Lower bounds from spin-reflection positivity for a C₁₁H₁₁ radical with one square in the Pariser–Parr–Pople model

The molecule is C₁₁H₁₁, with the SMILES [CH2]C1=CC(C(=C)C=CC=C)=C1. Its 11 carbons, numbered in that order, have one π orbital each, and the 11 bonds are 1–2–3–4–5–6, 7–8–9–10, 2–11, 4–11 and 5–7. The Hamiltonian is H = −t Σ hᵢⱼ + U Σ nᵢ↑nᵢ↓ + Σ Vᵢⱼ(nᵢ − 1)(nⱼ − 1), where hᵢⱼ = Σσ (c†ᵢσ cⱼσ + h.c.) hops along a bond. Here t = 2.4 eV and U = 11.13 eV. The geometry is idealized as flat, with bonds of 1.4 Å, regular rings, radial bonds from the rings and 120° angles in the chains; 3–4–5–7, 4–5–7–8, 5–7–8–9 and 7–8–9–10 are trans. The last sum has each pair of atoms once. At r Å apart, Vᵢⱼ is the Mataga–Nishimoto form U/(1 + Ur/14.4) rounded to 0.01 eV, which at the shortest distances gives 5.35 eV at 1.40 Å, 4.40 eV at 1.98 Å and 3.87 eV at 2.425 Å.

E(M) is the lowest energy of this finite lattice model with 11 π electrons and Sᶻ = M, that is, with total spin at least M. We certify these energies and the spin gap.

Bounds are rounded outwards (lower ones down, upper ones up), unless marked ≈. Differences and percentages come from the printed numbers.

Atoms 1, 3, 5, 8, 10 and 11 form one sublattice, against five in the other, and we start from half the difference, M = 1/2. Exchange particles and holes for the down spins, with a sign on one sublattice. A state becomes a 462×462 matrix W, indexed by the occupations a of six up electrons and b of six down holes. H acts as L(W) = TW + WT + D∘W, where T is the spinless hopping, ∘ multiplies entries, and D(a, b) = ½Σᵢⱼ Vᵢⱼ(aᵢ − bᵢ)(aⱼ − bⱼ) with Vᵢᵢ = 11.13 eV. Moving one electron from atom 1 to 2 costs D = 11.13 − 5.35 = 5.78 eV. The matrix V has no eigenvalue below 4.53 eV, so the cross term −a·Vb is minus a Gram matrix.

Replacing a Hermitian W by |W| can't raise that term and changes no other, so some lowest state has W₀ ⪰ 0 (Lieb). If W ≻ 0 and L(W) ⪰ eW, then E(1/2) tr(W₀W) = tr(W₀L(W)) ≥ e tr(W₀W). This matrix form of Barta's bound needs only 462×462 factorizations for 213,444 amplitudes. The Hückel levels are ±5.5815, ±4.2886, ±3.2486, ±1.5425, ±0.9388 and 0 eV. W = 1 has L(W) = 2T, so the lowest six give e ≈ 2×(−15.6000) = −31.2000 eV. The best determinant found gives −16.81424 eV and a converged Lanczos vector −18.83599 eV. Errors below are measured from the latter, as shares of the correlation energy between the two, 2.02175 eV.

The matrix exp(−βT) is a projected spin-density-wave state, and multiplying its entries by exp(−gD), a Jastrow factor, keeps it positive (β and g are in 1/eV). With tr W² = 1 and δ = 10⁻⁷ added to the diagonal, the largest e and the Rayleigh quotient bracket E(1/2) (a dash is below −100):

β | g = 0 | g = 0.02 | g = 0.05 | g = 0.07 | g = 0.1
0.15 | [−22.6, −14.0] | [−23.2, −13.2] | [−24.1, −11.9] | [−24.7, −11.0] | [−25.5, −9.6]
0.3 | [−70, −17.1] | [−27.5, −17.1] | [−20.9, −16.6] | [−21.5, −16.0] | [−22.5, −14.8]
0.4 | [–, −17.1] | [−57, −17.6] | [−20.4, −17.6] | [−20.4, −17.3] | [−21.4, −16.5]
0.7 | [–, −16.2] | [–, −17.2] | [−38, −18.15] | [−24.6, −18.35] | [−21.3, −18.10]
1.5 | [–, −15.2] | [–, −16.4] | [−66, −17.7] | [−48, −18.25] | [−36, −18.38]
3 | [–, −14.9] | [–, −16.2] | [−89, −17.6] | [−65, −18.11] | [−47, −18.31]

The best lower bound here, at β = 0.4 and g = 0.07, errs by 77%, and the best upper bound, at β = 1.5 and g = 0.1, by 23%. The latter state's own lower bound is worse than that of W = 1. Lanczos vectors grown from W = 1 needn't be positive, so δ is tuned for their lower bounds.

steps | least eigenvalue of W | δ | E(1/2) ≥ | error | E(1/2) ≤ | error
4 | −0.03 | 0.1 | −23.94 | 252% | −15.879 | 146%
8 | −0.01 | 0.1 | −21.45 | 129% | −18.271 | 28%
12 | −0.01 | 0.3 | −26.07 | 358% | −18.708 | 6.3%
16 | −0.008 | 0.1 | −26.00 | 354% | −18.809 | 1.3%
24 | −10⁻⁴ | 0.003 | −21.63 | 138% | −18.83577 | 0.011%
32 | −3×10⁻⁵ | 3×10⁻⁴ | −20.03 | 59% | −18.83598 | 0.00049%

After 115 Lanczos steps, W's eigenvalues begin 0.813, 0.305, 0.246, 0.198 and 0.185, and three of the 462 are below 10⁻⁷. With δ = 10⁻⁹ it proves −18.83601 ≤ E(1/2) ≤ −18.83599 eV, in 3.6 s. Other sectors go the same way.

M | size of W | free electrons | E(M) ≥ | E(M) ≤ | E(M) − E(M − 1)
1/2 | 462 | −31.2000 | −18.8361 | −18.8359 | –
3/2 | 330 | −29.3224 | −17.6670 | −17.6669 | [1.1689, 1.1692]
5/2 | 165 | −26.2374 | −15.9059 | −15.9058 | [1.7610, 1.7612]
7/2 | 55 | −19.7402 | −11.8227 | −11.8226 | [4.0831, 4.0833]
9/2 | 11 | −11.1630 | −6.7548 | −6.7547 | [5.0678, 5.0680]
11/2 | 1 | 0.0000 | 0.0000 | 0.0000 | [6.7547, 6.7548]

So the ground state is a doublet, and the lowest state of higher spin is 1.1689 to 1.1692 eV above it, against 1.8776 eV for free electrons.